Ground-state positivity for an Ising model with transverse fields on some sites on a graph of six sites and seven bonds

Each site has a spin ½ with Pauli matrices X, Y, Z, and a string is a product of these. Without a trial state, bound ⟨O⟩ from below in every ground state, for
  (a) H = −Z₁Z₂ + Z₂Z₃ − Z₃Z₄ − Z₃Z₅ + Z₃Z₆ + Z₄Z₆ + Z₅Z₆ − X₅ − 2X₆
    O = −Z₄Z₆
  (b) H = 2Z₁Z₂ + 2Z₂Z₃ + Z₃Z₄ + Z₃Z₅ + 2Z₃Z₆ + 4Z₄Z₆ + 4Z₅Z₆ − 3X₂ − X₅ − 2X₆
    O = X₅
  (c) H = 3Z₁Z₂ + Z₂Z₃ + 3Z₃Z₄ + Z₃Z₅ + Z₃Z₆ + Z₄Z₆ + 3Z₅Z₆ − 2X₂ − 4X₃ − X₅
    O = X₅

Lower bounds are rounded down. Percentages come from the rounded numbers as printed.

(a) No operator A can lower a ground state's energy E₀, so ⟨A†[H, A]⟩ = ⟨A†(H − E₀)A⟩ ≥ 0. Write Re for the Hermitian part. Squares have nonnegative means in any state. A commutator with H has mean 0 in any eigenstate. Take
  A₁ = Y₄ − iZ₃X₄
    [H, A₁] = 2iZ₃X₄ − 2Y₄ + 2Z₃Y₄Z₆ − 2iX₄Z₆
    Re(A₁†[H, A₁]) = −4 + 4Z₃Z₄ + 4Z₃Z₆ − 4Z₄Z₆
  A₂ = 4Y₆ + 3iZ₄X₆ + 3iZ₆
    [H, A₂] = −6Z₃Z₄Y₆ − 8iZ₃X₆ − 8iZ₄X₆ − 18Y₆ − 8iZ₅X₆ − 6Z₄Z₅Y₆ − 16iZ₆
    Re(A₂†[H, A₂]) = −144 − 48Z₃Z₄ − 50Z₃Z₆ + 18Z₃Z₄X₆ − 86Z₄Z₆ − 50Z₅Z₆ − 48Z₄Z₅ + 118X₆ + 18Z₄Z₅X₆
  A₃ = 4 + 5Z₄Z₆ + 2Z₄Z₅ − 4iZ₄Y₆
    A₃†A₃ = 61 + 40Z₄Z₆ + 16Z₄Z₅ + 20Z₅Z₆ − 40X₆
  i[H, Z₄Y₆]/2 = Z₃Z₄X₆ + X₆ + Z₄Z₅X₆ + 2Z₄Z₆, whose mean is 0
Let W = 25Re(A₁†[H, A₁]) + 2Re(A₂†[H, A₂]) + 5A₃†A₃ − 36(i[H, Z₄Y₆]/2), and compare it with O term by term:
operator | coefficient in W | in 144·O
Z₄Z₆ | 25·(−4) + 2·(−86) + 5·40 − 36·2 = −144 | −144
Z₃Z₄ | 25·4 + 2·(−48) = 4 | 0
Z₃Z₆ | 25·4 + 2·(−50) = 0 | 0
Z₃Z₄X₆ | 2·18 − 36 = 0 | 0
Z₅Z₆ | 2·(−50) + 5·20 = 0 | 0
Z₄Z₅ | 2·(−48) + 5·16 = −16 | 0
X₆ | 2·118 + 5·(−40) − 36 = 0 | 0
Z₄Z₅X₆ | 2·18 − 36 = 0 | 0
1 | 25·(−4) + 2·(−144) + 5·61 = −83 | 0
So 144·O = W + 83 − 4Z₃Z₄ + 16Z₄Z₅. As ⟨W⟩ ≥ 0 and no string's mean exceeds 1 in size, ⟨O⟩ ≥ (83 − 4 − 16)/144 = 7/16 = 0.4375.

Numerically (uncertified) the least mean is 0.814, of which the bound proves 54%.

(b) Take
  A₁ = Y₅ + 6iZ₅
    [H, A₁] = −2iZ₃X₅ − 8iX₅Z₆ − 2iZ₅ − 12Y₅
    Re(A₁†[H, A₁]) = −24 − 2Z₃Z₅ − 8Z₅Z₆ + 74X₅
Let W = 13Re(A₁†[H, A₁]):
operator | in W | in 962·O
X₅ | 13·74 = 962 | 962
Z₃Z₅ | 13·(−2) = −26 | 0
Z₅Z₆ | 13·(−8) = −104 | 0
1 | 13·(−24) = −312 | 0
So 962·O = W + 312 + 26Z₃Z₅ + 104Z₅Z₆. Thus ⟨O⟩ ≥ (312 − 26 − 104)/962 = 7/37 ≥ 0.1891.

Numerically the least mean is 0.224, of which the bound proves 84%.

(c) Take
  A₁ = Y₅ + 4iZ₅
    [H, A₁] = −2iZ₃X₅ − 6iX₅Z₆ − 2iZ₅ − 8Y₅
    Re(A₁†[H, A₁]) = −16 − 2Z₃Z₅ − 6Z₅Z₆ + 34X₅
  i[H, Y₅Z₆]/2 = Z₃X₅Z₆ + 3X₅ + Z₅Z₆, whose mean is 0
Let W = 21Re(A₁†[H, A₁]) + 2(i[H, Y₅Z₆]/2):
operator | in W | in 720·O
X₅ | 21·34 + 2·3 = 720 | 720
Z₃Z₅ | 21·(−2) = −42 | 0
Z₅Z₆ | 21·(−6) + 2 = −124 | 0
Z₃X₅Z₆ | 2 | 0
1 | 21·(−16) = −336 | 0
So 720·O = W + 336 + 42Z₃Z₅ + 124Z₅Z₆ − 2Z₃X₅Z₆. Thus ⟨O⟩ ≥ (336 − 42 − 124 − 2)/720 = 7/30 ≥ 0.2333.

Numerically the least mean is 0.266, of which the bound proves 88%.